Ranking four arrangements of LiH₄⁵⁺ at R = 1 bohr

Two electrons move in the continuum around fixed charges Z = 3, 1, 1, 1 and 1. In atomic units Ĥ is the sum of h = −∇²/2 − ΣZ/r for each electron and the Coulomb energies among the electrons and among the centres. With R = 1, the shapes are:
(a) Li and H(1) are the poles of a trigonal bipyramid with every edge R, and H(2), H(3) and H(4) go round its equator (C3v)
(b) H(1), H(2), H(3) and H(4) go round a square, at a distance R from Li at its centre (D4h, in the xy plane, with H(1) at (1.00, 0, 0))
(c) Li, H(2), H(3) and H(4) form a regular tetrahedron, at a distance R from H(1) at its centre (C3v)
(d) H(1), H(2), H(3) and H(4) form a regular tetrahedron, at a distance R from Li at its centre (Td)
How are their lowest singlets and triplets ordered?

Bounds are rounded outwards (lower ones down, upper ones up). Widths come from the printed bounds.

Each shape's own Coulomb energy, and certified bounds on its lowest one-electron levels, are:

shape | centres' energy | lower bounds on the levels of h
(a) | 6·1/1 + 3·3/1 + 3/1.633 ≈ 16.837 | 1a₁ −8.310, 2a₁ −5.586, 1e −4.360
(b) | 4·3/1 + 4·1/1.4142 + 2·1/2 ≈ 15.828 | 1a₁g −8.488, 1eu −4.615, 2a₁g −3.929
(c) | 3·1/1 + 3/1 + 3·1/1.633 + 3·3/1.633 ≈ 13.348 | 1a₁ −7.455, 2a₁ −5.088, 1e −3.899
(d) | 4·3/1 + 6·1/1.633 ≈ 15.674 | 1a₁ −8.481, 1t₂ −4.415, 2a₁ −3.872

The electrons' repulsion is positive, so filling those levels gives a lower bound, called bare. Bazley's bound restores part of the repulsion, by the Cauchy–Schwarz inequality 1/r₁₂ ≥ (Q r₁₂ Q)⁻¹ on a set Q of orbital pairs. Correlated Gaussians give the upper bound. If that lies below Bazley's bound ρ on the next level of the same symmetry (or a later one, if several are treated together), their residual, weighted by the inverse kinetic energy, gives a third lower bound (Temple and Lehmann). The lowest singlet has no node and so is totally symmetric, while for other spins the lower bounds are taken over every symmetry and Gaussians are tried in the likeliest. The leading configurations' weights are uncertified. Energies below include the centres' own, unrounded. Each enclosure's width is divided by the difference between the table's highest and lowest upper bounds, and braces group overlapping enclosures.

singlet | lowest found | bare | Bazley | best enclosure | width
(a) | ¹A₁ (1a₁)² 96% | 0.217 | 1.734 | [1.846051, 1.846209] | 0.0088%
(b) | ¹A₁g (1a₁g)² 97% | −1.148 | 0.513 | [0.6220661, 0.6220768] | 0.00060%
(c) | ¹A₁ (1a₁)² 95% | −1.562 | −0.068 | [0.051146, 0.051226] | 0.0045%
(d) | ¹A₁ (1a₁)² 97% | −1.288 | 0.381 | [0.4861887, 0.4862780] | 0.0050%

So (c) < (d) < (b) < (a), with (c) the lowest of these by at least 0.4349627. Of 6 comparisons with the upper bounds, the bare bounds settle 1, Bazley's 6 and the best 6. Without the centres' energy the order is (b) < (d) < (a) < (c).

triplet | lowest found | bare | Bazley | best enclosure | width
(a) | ³A₁ 1a₁ 2a₁ 99% | 2.941 | 3.783 | [3.797324, 3.797652] | 0.015%
(b) | ³Eu 1a₁g 1eu 99% | 2.725 | 3.605 | [3.6186724, 3.6187052] | 0.0015%
(c) | ³A₁ 1a₁ 2a₁ 99% | 0.805 | 1.566 | [1.580599, 1.580943] | 0.016%
(d) | ³T₂ 1a₁ 1t₂ 99% | 2.778 | 3.654 | [3.666747, 3.666951] | 0.0092%

So (c) < (b) < (d) < (a), with (c) the lowest of these by at least 2.0377294. Of 6 comparisons with the upper bounds, the bare bounds settle 3, Bazley's 6 and the best 6. Without the centres' energy the order is (a) < (b) < (d) < (c).